The monomer–dimer gas on the Shastry–Sutherland lattice with two types of bond

The infinite Shastry–Sutherland lattice has sites A, B, C and D in each cell (r₁,r₂). With a bare letter meaning cell 0, the bonds of type 1 are the translates of A–B, A–B(−1,0), A–C, A–C(0,−1), B–D, B–D(0,−1), C–D and C–D(−1,0); those of type 2 are the translates of A–D(−1,−1) and B–C. Dimers cover bonds, no two sharing a site, with activity 2z on type 1 and z on type 2, where z = 1. Bound the pressure p = lim (ln Z)/N per site.

Bounds are rounded outwards (lower ones down, upper ones up). Gaps and percentages come from the printed numbers.

By Heilmann–Lieb the matching polynomial's roots are real, with squares x ≤ 4×8 = 32, as a path continues along bonds of total weight at most 8. So p is the mean of g(x) = ½ ln(1 + x), whose derivatives alternate in sign. By Godsil, ⟨xᵏ⟩ counts closed walks of length 2k on the tree of self-avoiding paths, each outward step weighted by its activity over z.

From any site, the paths of 1, 2, … steps weigh 9, 64, 432, 2808, 18168, and the closed walks of 2, 4, … steps 9, 9² + 4×2×7 + 8 = 145, 9³ + 2×9×64 + 4×2×7² + 8² + 432 = 2769, then 57345 and 1245209.
With four rings of 3 bonds per cell, of total weight 16, the mean first departs from that on the tree of all non-reversing paths at k = 3: 2793 − 6×16/4 = 2769.

For k = 0, 1, …, the moments mₖ = ⟨xᵏ⟩ begin 1, 9, 145, 2769, 57345, 1245209, 27890641, 638509153. The means of (32 − x)xᵏ begin 23, 143, 1871, 31263, 589831, 11956047.

A Gauss, Radau or Lobatto rule replaces the spectrum by a few weighted nodes with the same moments up to order K, fixing none, one or both ends of x's range as nodes. The others are the roots of a polynomial that is orthogonal under the weight which vanishes at those ends. The rule integrates a Hermite interpolant of g, whose remainder has one sign, so rules with a node at 0 give lower bounds and the others upper bounds.
K = 1: Lobatto gives (23/32) g(0) + (9/32) g(32), so p ≥ 0.491.
   Gauss gives g(9), so p ≤ 1.152.
K = 2: Radau gives (64/145) g(0) + (81/145) g(145/9), so p ≥ 0.793.
   Radau gives (529/593) g(143/23) + (64/593) g(32) ≈ 0.882 + 0.189, so p ≤ 1.071.
K = 3: Lobatto gives 0.3772 g(0) + 0.57779 g(1871/143) + 0.04501 g(32) ≈ 0 + 0.7641 + 0.0787, so p ≥ 0.842.
   Gauss, from the roots of 8x² − 183x + 487, gives 0.64573 g(3.0744) + 0.3543 g(19.80) ≈ 0.454 + 0.538, so p ≤ 0.992.
K = 4: Radau, from the roots of 487x² − 14325x + 80958, gives 0.2797 g(0) + 0.4727 g(7.631) + 0.2476 g(21.78) ≈ 0 + 0.509 + 0.387, so p ≥ 0.896.
   Radau, from the roots of 2823x² − 56437x + 121246, gives 0.58396 g(2.448) + 0.39726 g(17.54) + 0.018779 g(32) ≈ 0.3614 + 0.5800 + 0.0328, so p ≤ 0.975.
K = 5: Lobatto, from the roots of 121246x² − 3231595x + 15774829, gives 0.2527 g(0) + 0.4499 g(6.435) + 0.2896 g(20.22) + 0.007806 g(32) ≈ 0 + 0.451 + 0.442 + 0.014, so p ≥ 0.907.
   Gauss, from the roots of 2831x³ − 102005x² + 899109x − 1140295, gives 0.4629 g(1.519) + 0.35353 g(11.55) + 0.18353 g(22.97) ≈ 0.214 + 0.447 + 0.292, so p ≤ 0.953.

Gaps are relative to the last row's midpoint, p ≈ 0.934, and some odd K are skipped.
K | p ≥ | p ≤ | gap/p
6 | 0.921 | 0.948 | 2.9%
7 | 0.924 | 0.941 | 1.8%
8 | 0.9294 | 0.9388 | 1.0%
10 | 0.9321 | 0.9357 | 0.39%
12 | 0.9331 | 0.9345 | 0.15%
These rules and 12 exact moments took 0.6 s. The Mayer series begins 9/2 − 145/4 + 923/2 − 57345/8 ≈ −6738, with growing terms. Over a range of z, K = 8 gives:
z | p ≥ | p ≤
1/4 | 0.48762 | 0.48794
1/2 | 0.6925 | 0.6948
1 | 0.9294 | 0.9388
2 | 1.189 | 1.216
4 | 1.463 | 1.518
10 | 1.837 | 1.946

The covered share of the sites is ρ = ⟨zx/(1 + zx)⟩. Its derivatives in x alternate too, and the rules without the top node are Padé approximants. These are the first few.
ρ ≤ 9z/(1 + 9z) = 0.9000
ρ ≥ 81z/(9 + 145z) ≥ 0.5259
ρ ≤ (72z + 487z²)/(8 + 183z + 487z²) ≤ 0.8245
ρ ≥ (4383z + 58310z²)/(487 + 14325z + 80958z²) ≥ 0.6546
ρ ≤ (25479z + 507550z² + 1140295z³)/(2831 + 102005z + 899109z² + 1140295z³) ≤ 0.7804
K = 12 gives 0.7334 ≤ ρ ≤ 0.7403. The Bethe approximation, which ignores rings, gives p ≈ 0.9352, and that lies 0.075% of p above the upper bound.